Making a bootstrap see the offset charge of a Cooper-pair box with Josephson energy −6 cos φ

An island has H = 4(n − g)² + V in units of e²/2C, with V = −6 cos φ and offset charge g = 0.5. The phase has period 2π, and n = −i d/dφ counts Cooper pairs, with no cut-off. Bound the ground energy E₀.

Bounds, including those on ε and the shift, are rounded outwards (lower ones down, upper ones up). Gaps and percentages come from the printed numbers.

The charging energy is 4n² − 4n + 1. With u = exp(iφ), n − g has the same commutators as n, so squares alone can't prove more than the ground energy at g = 0. But charges are integers, which makes P = n(n − 1) nonnegative.

The bound that ignores the offset is min ε, where ε is the local energy of any exp F at g = 0. Take
  F = 0.7 cos φ
  ∂F = −0.7 sin φ
  ε = −0.98 − 3.2 cos φ + 0.98 cos 2φ
A sum of squares proves ε ≥ −3.27, so E₀ ≥ −3.27. With more harmonics,
  F = 0.95 cos φ − 0.05 cos 2φ
  ε = −1.825 − 1.82 cos φ + 1.005 cos 2φ − 0.38 cos 3φ + 0.02 cos 4φ
Now ε ≥ −3.01, so E₀ ≥ −3.01. On the charge states −1, 0, 1, 2,
  H = [9, −3, 0, 0; −3, 1, −3, 0; 0, −3, 1, −3; 0, 0, −3, 9],
and the vector (0.25, 1, 1, 0.25) gives E₀ ≤ −2.764.

Level L imposes ⟨O†O⟩ ≥ 0 on products of up to L of V's exponentials, or up to L − 1 and one charge, and ⟨O†PO⟩ ≥ 0 on products of up to L − 1. The duals are checked exactly. The gap is the distance to the best upper bound, relative to the shift E₀(g) − E₀(0) ≈ 0.0490.

L | free moments | lower bound without P | with P | gap | seconds
1 | 5 | −3.245 | −3.245 | 9.4 | 0.01
2 | 11 | −2.880 | −2.812 | 0.54 | 0.02
3 | 17 | −2.84378 | −2.78666 | 0.026 | 0.02
4 | 23 | −2.8364 | −2.785443 | 0.0013 | 0.03
5 | 29 | −2.83476 | −2.7853824 | 5.5×10⁻⁵ | 0.06
6 | 35 | −2.834450 | −2.78537981 | 2.4×10⁻⁶ | 0.08

A trial state with |n| ≤ 30 gives E₀ ≤ −2.78537969. At g = 0, the last bound without P and a similar trial state put E₀(0) in [−2.834450, −2.83439188], so the shift lies in [0.0490120, 0.0490704]. At level 2 the heaviest term with P is about 1.8 O†PO, with O ≈ 1 − 0.2u − 0.2u⁻¹, rounded to tenths and without any smaller terms.

kept at level 3 (selected cases) | lower bound | part of the full gain
no P | −2.84378 | 0%
only ⟨P⟩ ≥ 0 | −2.84378 | 0%
⟨O†PO⟩ with up to one exponential | −2.80919 | 60.6%
everything | −2.78666 | 100%

The last optimum without P has ⟨n⟩ = g and ⟨n(n − 1)⟩ = 0.088, so ⟨P⟩ ≥ 0 by itself doesn't exclude it.

As the offset varies:

g | E₀, from level 3 and a trial state
0.1 | [−2.842, −2.829]
0.2 | [−2.8272, −2.8177]
0.3 | [−2.8070, −2.8026]
0.4 | [−2.7922, −2.7901]